Ground-state energy in 8 dimensions of matter with the Yukawa repulsion exp(−6r)/r

Identical classical particles lie in 8 dimensions at mean density 1, with the pair energy v(r) = exp(−6r)/r. Bound e₀, the infimum of the energy per particle e over all periodic configurations, with any cell and any number of particles in it.

Bounds are rounded outwards (lower ones down, upper ones up). Gaps come from the printed bounds, and shares of the slack are rounded so that they add up.

The potential is a mixture of Gaussians, v = ∫ exp(−τr²) dμ with dμ = exp(−9/τ) dτ/√(πτ). Each is positive and has a positive transform, so it contributes at least the larger of 0 and [(π/τ)⁴ − 1]/2. So split v at τ = π into the narrow part s and the wide part w, with ŵ(k) = ∫₀^π (π/τ)⁴ exp(−π²k²/τ) dμ. Poisson summation gives
e = b + ½ Σ n s(r) + ½ Σ m ŵ(k),
where n is the mean number of partners at distance r, m ≥ 0 is the Bragg intensity at |k| > 0 (1 for each reciprocal vector of a lattice), and transforms use exp(−2πik·x). Both sums are nonnegative, as in Onsager's argument, so e₀ ≥ b = [ŵ(0) − w(0)]/2 ≈ (0.0477405 − 0.0139014)/2, which rounds down to 0.0169195.

Crystals, with both sums taken over all shells and their tails bounded:
crystal | first two r (n) | ½ Σ n s | first two k (m) | ½ Σ m ŵ | e, at most
E₈ | 1.414 (240), 2 (2160) | 0.002798 | 1.414 (240), 2 (2160) | 0.001860 | 0.021578
D₈ | 1.297 (112), 1.834 (1136) | 0.0044836 | 1.091 (16), 1.542 (368) | 0.0031777 | 0.024581
D₈* | 1.091 (16), 1.542 (368) | 0.005694 | 1.297 (112), 1.834 (1136) | 0.002792 | 0.025406
A₈ | 1.233 (72), 1.743 (756) | 0.005550 | 1.082 (18), 1.431 (72) | 0.003683 | 0.026153
A₈* | 1.082 (18), 1.431 (72) | 0.006733 | 1.233 (72), 1.743 (756) | 0.003320 | 0.026973
ℤ⁸ | 1 (16), 1.414 (112) | 0.0120115 | 1 (16), 1.414 (112) | 0.0059859 | 0.034917
Carried to more digits, the first has e ≤ 0.0215775628.

The sums can't both be small. For any radial Schwartz function g, Σ n g(r) − Σ m ĝ(k) = ĝ(0) − g(0), so g ≤ s and ĝ ≥ −ŵ give Cohn and Kumar's bound e₀ ≥ b + [ĝ(0) − g(0)]/2. One shell, the same in r and k, satisfies this identity for every cubic in x = πr² times e⁻ˣ if x² − 9x + 15 = 0 and n = m = eˣ/((1/2)x − 1). The larger root is x = 6.791, so r = 1.4703 and n = 371.5. A cubic can thus gain at most (371.5/2)(1.264×10⁻⁵ + 8.628×10⁻⁶), which rounds up to 0.00396. With x = πr² and y = πk², the transform takes x, x², x³ times e⁻ˣ to 4 − y, 20 − 10y + y², 120 − 90y + 18y² − y³ times e⁻ʸ. So
g = (−0.00138 + 0.00053x + 0.000982x² − 0.000116x³) e⁻ˣ has
ĝ = (0.00646 + (9×10⁻⁵)y − 0.001106y² + 0.000116y³) e⁻ʸ.
Interval arithmetic proves both inequalities for this pair, which gains 0.00392: e₀ ≥ 0.02083.

Optimized polynomials, verified in the same way. Gaps are relative to the correlation energy, 0.02018, by which the upper bound undercuts the 0.04176 of uncorrelated particles. The shells (uncertified) are the first with a weight over 0.001 in the relaxed optimum, the cheapest n, m ≥ 0 that obey Poisson's formula to that degree. No configuration need have them.
degree | r (n) | k (m) | lower bound | gap | seconds
3 | 1.47 (372) | 1.47 (372) | 0.020870 | 3.5% | 0.1
7 | 1.425 (262), 2.075 (3546) | 1.425 (262), 2.075 (3546) | 0.021447 | 0.65% | 0.2
11 | 1.417 (245), 2.02 (2488) | 1.417 (245), 2.02 (2488) | 0.0215471 | 0.15% | 0.3
19 | 1.414 (240), 2.002 (2187) | 1.414 (240), 2.002 (2187) | 0.02157528 | 0.011% | 0.4
31 | 1.414 (240), 2 (2161) | 1.414 (240), 2 (2161) | 0.0215774741 | 0.00044% | 0.9
So 0.0215774741 ≤ e₀ ≤ 0.0215775628. Cohn, Kumar, Miller, Radchenko and Viazovska proved the E₈ lattice optimal for every Gaussian, so it is the true ground state here.

On the E₈ crystal, the slack n (s − g)/2 or m (ŵ + ĝ)/2 of the last g is shared as under 0.1% at r = 1.414, under 0.1% at r = 2, 0.2% at r = 2.449, under 0.1% at k = 1.414, 0.1% at k = 2, 0.2% at k = 2.449 and 99.5% farther out.

With the g of degree 31, Σ n (s − g) is at most twice the gap of 8.87×10⁻⁸ in any configuration at least as good as the best crystal here. For r ≤ 1.15, s − g ≥ 0.00015, so a particle averages at most 0.0012 partners there, where an ideal gas has 12. For r ≤ 1.25, s − g ≥ 2.9×10⁻⁵, so a particle averages at most 0.0062 partners there, where an ideal gas has 24. For 1.55 ≤ r ≤ 1.75, s − g ≥ 7.6×10⁻⁷, so a particle averages at most 0.24 partners there, where an ideal gas has 222.